The curvature of the energy in N for the Bose–Hubbard model on a Möbius ladder of four rungs

The bonds ⟨ij⟩ are 1–2, 1–5, 1–8, 2–3, 2–6, 3–4, 3–7, 4–5, 4–8, 5–6, 6–7, 7–8. N bosons have H = −Σ t(bᵢ†bⱼ + bⱼ†bᵢ) + Σ U nᵢ(nᵢ − 1)/2. With E(N) the lowest eigenvalue, is G = E(N + 1) + E(N − 1) − 2E(N) positive?
  (a) N = 2; t = 3 on 1–5, 2–6, 3–7, 4–8 and 2 elsewhere; U = 20
  (b) N = 2; t = 1; U = 3

Bounds are rounded outwards (lower ones down, upper ones up). Percentages come from the rounded numbers as printed.

(a) Take N = 1. Use the symmetric wavefunction ψ of the N positions, labelled by the sites' occupations. A hop from a site with n bosons then carries a factor n. No off-diagonal element is positive, so by Perron–Frobenius some ground state is nonnegative and has every symmetry. Up to the site permutations (1 2 3 4 5 6 7 8) and (1 3)(4 8)(5 7), the amplitudes (with their weights) are ψ₁ on 10000000 (8). The weight w counts the configurations that share an amplitude, times N!/Π nᵢ!. H is symmetric for the squared norm Σ wψ², and ⟨H⟩ = Σ wψ(Hψ)/Σ wψ². On the amplitudes, H acts as
  (Hψ)₁ = −7ψ₁
So E(1) = −7.

Take N = 2. The amplitudes (with their weights) are ψ₁ on 20000000 (8), ψ₂ on 11000000 (16), ψ₃ on 10100000 (16), ψ₄ on 10010000 (16), ψ₅ on 10001000 (8). Now
  (Hψ)₁ = 20ψ₁ − 8ψ₂ − 6ψ₅
  (Hψ)₂ = −4ψ₁ − 4ψ₃ − 6ψ₄
  (Hψ)₃ = −4ψ₂ − 6ψ₃ − 4ψ₄
  (Hψ)₄ = −6ψ₂ − 4ψ₃ − 4ψ₅
  (Hψ)₅ = −6ψ₁ − 8ψ₄
For any positive ψ, the lowest level is a weighted average of the entry-by-entry ratios Hψ/ψ, as the overlap of ψ with that nonnegative ground state shows. So the least ratio is a lower bound (Barta), while ⟨H⟩ is an upper bound. ψ = (12, 30, 36, 33, 26) gives Hψ = (−156, −390, −468, −428, −336), with ratios of about −13, −13, −13, −12.97, −12.92. The least gives E(2) ≥ −13, and ⟨H⟩ = (−14976 − 187200 − 269568 − 225984 − 69888)/(1152 + 14400 + 20736 + 17424 + 5408) ≤ −12.9840.

Take N = 3. The amplitudes (with their weights) are ψ₁ on 30000000 (8), ψ₂ on 21000000 (48), ψ₃ on 20100000 (48), ψ₄ on 20010000 (48), ψ₅ on 20001000 (24), ψ₆ on 11100000 (48), ψ₇ on 11010000 (96), ψ₈ on 11001000 (96), ψ₉ on 10101000 (48), ψ₁₀ on 10100100 (48). Now
  (Hψ)₁ = 60ψ₁ − 12ψ₂ − 9ψ₅
  (Hψ)₂ = −2ψ₁ + 16ψ₂ − 2ψ₃ − 3ψ₄ − 4ψ₆ − 6ψ₈
  (Hψ)₃ = −2ψ₂ + 17ψ₃ − 2ψ₄ − 4ψ₆ − 4ψ₇ − 6ψ₉
  (Hψ)₄ = −3ψ₂ − 2ψ₃ + 20ψ₄ − 2ψ₅ − 4ψ₇ − 10ψ₈
  (Hψ)₅ = −3ψ₁ − 4ψ₄ + 14ψ₅ − 8ψ₈
  (Hψ)₆ = −4ψ₂ − 4ψ₃ − 10ψ₇ − 3ψ₁₀
  (Hψ)₇ = −2ψ₃ − 2ψ₄ − 5ψ₆ − 5ψ₇ − 2ψ₈ − 2ψ₉ − 3ψ₁₀
  (Hψ)₈ = −3ψ₂ − 5ψ₄ − 2ψ₅ − 2ψ₇ − 5ψ₈ − 2ψ₉ − 2ψ₁₀
  (Hψ)₉ = −6ψ₃ − 4ψ₇ − 4ψ₈ − 3ψ₉ − 4ψ₁₀
  (Hψ)₁₀ = −3ψ₆ − 6ψ₇ − 4ψ₈ − 4ψ₉ − 4ψ₁₀
ψ = (3, 11, 15, 13, 9, 32, 35, 26, 33, 39) gives Hψ = (−33, −183, −259, −221, −143, −571, −626, −460, −589, −698), with ratios of about −11, −16.64, −17.27, −17, −15.89, −17.84, −17.89, −17.69, −17.85, −17.90. The least gives E(3) ≥ −698/39 ≥ −17.8975, and ⟨H⟩ = (−792 − 96624 − 186480 − 137904 − 30888 − 877056 − 2103360 − 1148160 − 932976 − 1306656)/(72 + 5808 + 10800 + 8112 + 1944 + 49152 + 117600 + 64896 + 52272 + 73008) ≤ −17.7783.

Hence G ≥ −17.8975 − 7 − 2·(−12.984) = 1.0705 and G ≤ −17.7783 − 7 − 2·(−13) = 1.2217, a range of 13% of the uncertified numerical value 1.186. So G > 0, and at any chemical potential μ strictly between −5.984 and −4.9135, E − μN is lower at N = 2 than at 1 or 3.

(b) Take N = 1. Up to the site permutations (1 2 3 4 5 6 7 8) and (1 3)(4 8)(5 7), the amplitudes (with their weights) are ψ₁ on 10000000 (8). Now
  (Hψ)₁ = −3ψ₁
So E(1) = −3.

Take N = 2. The amplitudes (with their weights) are ψ₁ on 20000000 (8), ψ₂ on 11000000 (16), ψ₃ on 10100000 (16), ψ₄ on 10010000 (16), ψ₅ on 10001000 (8). Now
  (Hψ)₁ = 3ψ₁ − 4ψ₂ − 2ψ₅
  (Hψ)₂ = −2ψ₁ − 2ψ₃ − 2ψ₄
  (Hψ)₃ = −2ψ₂ − 2ψ₃ − 2ψ₄
  (Hψ)₄ = −2ψ₂ − 2ψ₃ − 2ψ₅
  (Hψ)₅ = −2ψ₁ − 4ψ₄
ψ = (24, 35, 39, 38, 35) gives Hψ = (−138, −202, −224, −218, −200), with ratios of about −5.75, −5.77, −5.74, −5.74, −5.71. The least gives E(2) ≥ −202/35 ≥ −5.7715, and ⟨H⟩ = (−26496 − 113120 − 139776 − 132544 − 56000)/(4608 + 19600 + 24336 + 23104 + 9800) ≤ −5.7452.

Take N = 3. The amplitudes (with their weights) are ψ₁ on 30000000 (8), ψ₂ on 21000000 (48), ψ₃ on 20100000 (48), ψ₄ on 20010000 (48), ψ₅ on 20001000 (24), ψ₆ on 11100000 (48), ψ₇ on 11010000 (96), ψ₈ on 11001000 (96), ψ₉ on 10101000 (48), ψ₁₀ on 10100100 (48). Now
  (Hψ)₁ = 9ψ₁ − 6ψ₂ − 3ψ₅
  (Hψ)₂ = −ψ₁ + ψ₂ − ψ₃ − ψ₄ − 2ψ₆ − 2ψ₈
  (Hψ)₃ = −ψ₂ + 2ψ₃ − ψ₄ − 2ψ₆ − 2ψ₇ − 2ψ₉
  (Hψ)₄ = −ψ₂ − ψ₃ + 3ψ₄ − ψ₅ − 2ψ₇ − 4ψ₈
  (Hψ)₅ = −ψ₁ − 2ψ₄ + ψ₅ − 4ψ₈
  (Hψ)₆ = −2ψ₂ − 2ψ₃ − 4ψ₇ − ψ₁₀
  (Hψ)₇ = −ψ₃ − ψ₄ − 2ψ₆ − 2ψ₇ − ψ₈ − ψ₉ − ψ₁₀
  (Hψ)₈ = −ψ₂ − 2ψ₄ − ψ₅ − ψ₇ − 2ψ₈ − ψ₉ − ψ₁₀
  (Hψ)₉ = −2ψ₃ − 2ψ₇ − 2ψ₈ − ψ₉ − 2ψ₁₀
  (Hψ)₁₀ = −ψ₆ − 2ψ₇ − 2ψ₈ − 2ψ₉ − 2ψ₁₀
ψ = (10, 18, 22, 21, 18, 29, 31, 28, 32, 34) gives Hψ = (−72, −149, −179, −169, −146, −238, −257, −231, −262, −279), with ratios of about −7.2, −8.28, −8.14, −8.05, −8.11, −8.21, −8.29, −8.25, −8.19, −8.21. The least gives E(3) ≥ −257/31 ≥ −8.2904, and ⟨H⟩ = (−5760 − 128736 − 189024 − 170352 − 63072 − 331296 − 764832 − 620928 − 402432 − 455328)/(800 + 15552 + 23232 + 21168 + 7776 + 40368 + 92256 + 75264 + 49152 + 55488) ≤ −8.2186.

Hence G ≥ −8.2904 − 3 − 2·(−5.7452) = 0.2 and G ≤ −8.2186 − 3 − 2·(−5.7715) = 0.3244, a range of 46% of the numerical value 0.271. So G > 0, and at any chemical potential μ strictly between −2.7452 and −2.5452, E − μN is lower at N = 2 than at 1 or 3.